The Neumann gap of a polyomino of 26 squares

· A · · · · · ·
· B C · · D E ·
· · F G H I J K
L M N O · P Q ·
R S T · · U V ·
W X Y · · Z · ·

With ∂ψ/∂n = 0 on the boundary of these 26 unit squares, the continuum −∇² has λ₁ = 0. Bound λ₂. How good are the upper bounds from its area and moments?

Bounds are rounded outwards (lower ones down, upper ones up). Widths and ratios come from the printed bounds.

Let m be the mean of ψ on a square. Over adjacent pairs, Σ(m − m′)² ≤ ∫|∇ψ|², and the variance within the squares is at most ∫|∇ψ|²/π². Adding the variances between and within them gives 1/λ₂ ≤ 1/a + 1/π², where a is the gap of the squares' graph Laplacian.

Dropping EJ, FN, PQ, RS, ST, UV, WX and XY leaves a tree. Join every pair of squares by its path. By Cauchy–Schwarz, 26/a is at most the largest total length of the paths through one link.

link | smaller side | sizes | each side's summed distances to it | total length
GH | DEHIJKPQUVZ | 11, 15 | 27, 47 | 11×15 + 15×27 + 11×47 = 1087
GO | LMNORSTWXY | 10, 16 | 27, 48 | 10×16 + 16×27 + 10×48 = 1072
HI | DEIJKPQUVZ | 10, 16 | 17, 62 | 10×16 + 16×17 + 10×62 = 1052
NO | LMNRSTWXY | 9, 17 | 18, 64 | 9×17 + 17×18 + 9×64 = 1035
MN | LMRSWX | 6, 20 | 9, 84 | 6×20 + 20×9 + 6×84 = 804
IJ | JKQV | 4, 22 | 4, 87 | 4×22 + 22×4 + 4×87 = 524
FG | ABCF | 4, 22 | 6, 75 | 4×22 + 22×6 + 4×75 = 520
LM | LRW | 3, 23 | 3, 107 | 3×23 + 23×3 + 3×107 = 459
CF | ABC | 3, 23 | 3, 97 | 3×23 + 23×3 + 3×97 = 429
IP | PUZ | 3, 23 | 3, 89 | 3×23 + 23×3 + 3×89 = 405
LR | RW | 2, 24 | 1, 130 | 2×24 + 24×1 + 2×130 = 332
BC | AB | 2, 24 | 1, 120 | 2×24 + 24×1 + 2×120 = 312
PU | UZ | 2, 24 | 1, 112 | 2×24 + 24×1 + 2×112 = 296
JQ | QV | 2, 24 | 1, 110 | 2×24 + 24×1 + 2×110 = 292
MS | SX | 2, 24 | 1, 110 | 2×24 + 24×1 + 2×110 = 292
NT | TY | 2, 24 | 1, 96 | 2×24 + 24×1 + 2×96 = 264
DI | DE | 2, 24 | 1, 92 | 2×24 + 24×1 + 2×92 = 256
RW | W | 1, 25 | 0, 154 | 25 + 154 = 179
AB | A | 1, 25 | 0, 144 | 25 + 144 = 169
UZ | Z | 1, 25 | 0, 136 | 25 + 136 = 161
QV | V | 1, 25 | 0, 134 | 25 + 134 = 159
SX | X | 1, 25 | 0, 134 | 25 + 134 = 159
TY | Y | 1, 25 | 0, 120 | 25 + 120 = 145
DE | E | 1, 25 | 0, 116 | 25 + 116 = 141
JK | K | 1, 25 | 0, 112 | 25 + 112 = 137

So a ≥ 26/1087 and λ₂ ≥ 0.0238. The full Laplacian has the diagonal (1, 2, 2, 2, 2, 3, 3, 2, 4, 4, 1, 2, 3, 4, 2, 3, 3, 3, 4, 3, 3, 2, 2, 3, 2, 1). With 0.0489 taken off it, the pivots are 0.951, 0.900, 0.840, 1.95, 1.44, 1.76, 2.38, 1.53, 2.60, 2.55, 0.559, 1.95, 2.44, 2.79, 0.741, 2.33, 1.44, 2.30, 2.72, 1.55, 2.25, 0.326, 1.29, 0.921, −2.04, 0.00031. Only Y's is negative, so a > 0.0489 and λ₂ ≥ 0.0486. From above, try a bilinear ψ with these corner values:

  · −12 −12   ·   ·   ·   ·   ·   ·
  · −12 −11 −11   ·  17  18  19   ·
  · −12 −11  −9   1  13  18  20  21
−18 −17 −13  −9  −2  14  19  21  21
−18 −17 −15 −12  −8  21  21  22   ·
−19 −18 −17 −17   ·  23  23  22   ·
−19 −19 −18 −18   ·  24  24   ·   ·

Summed from A to Z, ∫|∇ψ|² = (4 + 6 + 16 + 94 + 16 + 64 + 456 + 1198 + 156 + 30 + 4 + 6 + 64 + 112 + 312 + 184 + 28 + 12 + 28 + 96 + 24 + 10 + 4 + 12 + 6 + 6)/6 = 1474/3, ∫ψ² = (4972 + 4764 + 3976 + 9844 + 12664 + 4000 + 1038 + 2116 + 9294 + 13704 + 15502 + 11028 + 8680 + 5458 + 2316 + 12742 + 15514 + 11670 + 10114 + 8418 + 17436 + 17428 + 12658 + 11670 + 11028 + 19884)/36 = 128959/18 and ∫ψ = −5/4. Without its mean, ψ gives λ₂ ≤ 0.0686. On triangles of diameter h, Crouzeix–Raviart elements with Liu's correction, and conforming linear ones, give these lower and upper bounds:

h | edges | lower | upper | width/upper | time
1 | 175 | 0.0539 | 0.0691 | 22% | 10 ms
1/2 | 662 | 0.0576 | 0.0637 | 9.6% | 30 ms
1/4 | 2572 | 0.0592 | 0.0618 | 4.2% | 50 ms
1/8 | 10136 | 0.05998 | 0.06095 | 1.6% | 0.5 s (also bounding λ₃ to λ₆)

From the picture's lower left corner, the centroid is (47/13, 69/26), the variances of x and y are 2473/507 and 4177/2028, and their covariance is 101/169. So 4x + y, less its mean, gives λ₂ ≤ 0.201, which is 3.3 times the table's 0.06095. The disc of equal area (Szegő–Weinberger) gives 1.8412²π/26 ≤ 0.410, or 6.7 times.